Grand potential of free fermions on the simple cubic lattice with second neighbours at T = 1

The infinite simple cubic lattice with second neighbours has a site at each integer (r₁,r₂,r₃). Sites that differ by (1,0,0), (0,1,0) or (0,0,1) share a bond of type 1, and those that differ by (1,−1,0), (1,1,0), (1,0,−1), (1,0,1), (0,1,−1) or (0,1,1) share a bond of type 2. Spinless fermions hop with the one-particle matrix h, whose elements are −3 on type 1 and −1 on type 2, with site energies 2 measured from the chemical potential. With Boltzmann's constant 1, bound W = 1 − T ln 2 − Ω, where Ω is the grand potential per site.

Bounds are rounded outwards (lower ones down, upper ones up), and the gaps between them come from the printed numbers.

Over h's eigenvalues ε, Ω = ⟨ε⟩/2 − T⟨ln 2cosh(ε/2T)⟩. So W is the mean of g(x) = ln cosh((1/2)√x) over the spectrum of x = h². As a sum of T ln(1 + x/ν²) over Matsubara frequencies ν, g has derivatives of alternating sign. The largest absolute row sum of h is 32, so x ≤ 1024.

Summing the squares in a row of hᵏ gives the diagonal of h²ᵏ.
h²: 6×3² + 2² + 12×1² = 70; h⁴: 70² + 20×18² + 6×13² + 6×12² + 24×6² + 24×2² + 12×1² = 14230; h⁶: 6×585² + 12×357² + 292² + 8×216² + 30×162² + 24×141² + 6×63² + 12×60² + 24×45² + 24×36² + 24×18² + 24×9² + 8×6² + 48×3² + 12×1² = 5462884.

For k = 0, 1, …, the moments mₖ = ⟨xᵏ⟩ begin 1, 70, 14230, 5462884, 2765452246, 1569097705060. The means of (1024 − x)xᵏ begin 954, 57450, 9108636, 2828540970, 1262725394844.

A Gauss, Radau or Lobatto rule replaces the spectrum by a few weighted nodes with the same moments up to order K, fixing none, one or both ends of x's range as nodes. The others are the roots of a polynomial that is orthogonal under the weight which vanishes at those ends. The rule integrates a Hermite interpolant of g, whose remainder has one sign, so rules with a node at 0 give lower bounds and the others upper bounds.
K = 1: Lobatto gives (477/512) g(0) + (35/512) g(1024), so W ≥ 1.046.
   Gauss gives g(70), so W ≤ 3.491.
K = 2: Radau gives (933/1423) g(0) + (490/1423) g(1423/7), so W ≥ 2.216.
   Radau gives 0.98985 g(9575/159) + 0.010147 g(1024) ≈ 3.1550 + 0.1553, so W ≤ 3.311.
K = 3: Lobatto gives 0.5778 g(0) + 0.41868 g(158.55) + 0.003534 g(1024) ≈ 0 + 2.3457 + 0.0541, so W ≥ 2.399.
   Gauss, from the roots of 1555x² − 744464x + 29984830, gives 0.9343 g(44.39) + 0.06566 g(434.4) ≈ 2.466 + 0.639, so W ≤ 3.105.
K = 4: Radau, from the roots of x² − 643.9x + 52856, gives 0.41646 g(0) + 0.55326 g(96.57) + 0.030277 g(547.3) ≈ 0 + 2.335 + 0.333, so W ≥ 2.668.
   Radau, from the roots of x² − 403.62x + 14758, gives 0.9113 g(40.66) + 0.08758 g(363.0) + 0.001130 g(1024) ≈ 2.2753 + 0.7736 + 0.0173, so W ≤ 3.067.

Gaps are relative to the last row's midpoint, W ≈ 2.86, and some odd K are skipped.
K | W ≥ | W ≤ | gap/W
5 | 2.709 | 2.988 | 9.8%
6 | 2.772 | 2.966 | 6.8%
7 | 2.785 | 2.920 | 4.7%
8 | 2.811 | 2.910 | 3.5%
10 | 2.833 | 2.886 | 1.9%
12 | 2.845 | 2.874 | 1.0%
14 | 2.851 | 2.868 | 0.59%
These rules and 14 exact moments took 0.3 s. The high-temperature series begins with about 8.7500 − 74.115 + 1896.8 − 72874 ≈ −71043, with growing terms. At K = 8, knowing only x ≤ 2048 gives W ≤ 2.916, and having no ceiling W ≤ 2.920, which multiply the gap by 1.1 and 1.1.

Now reverse the hopping's sign on the (0,1,0) and (0,1,1) bonds.
h²: 6×3² + 2² + 12×1² = 70; h⁴: 70² + 2×24² + 4×22² + 2×18² + 4×14² + 2×13² + 2×12² + 2×10² + 4×9² + 32×6² + 24×2² + 12×1² = 11830.
The moments become 1, 70, 11830, 2682724, 707348758, 204546002020, …, first differing at m₂. With the same K for both models, it takes K = 9 to prove that this raises Ω, by W ≤ 2.810 against the old bound, W ≥ 2.818.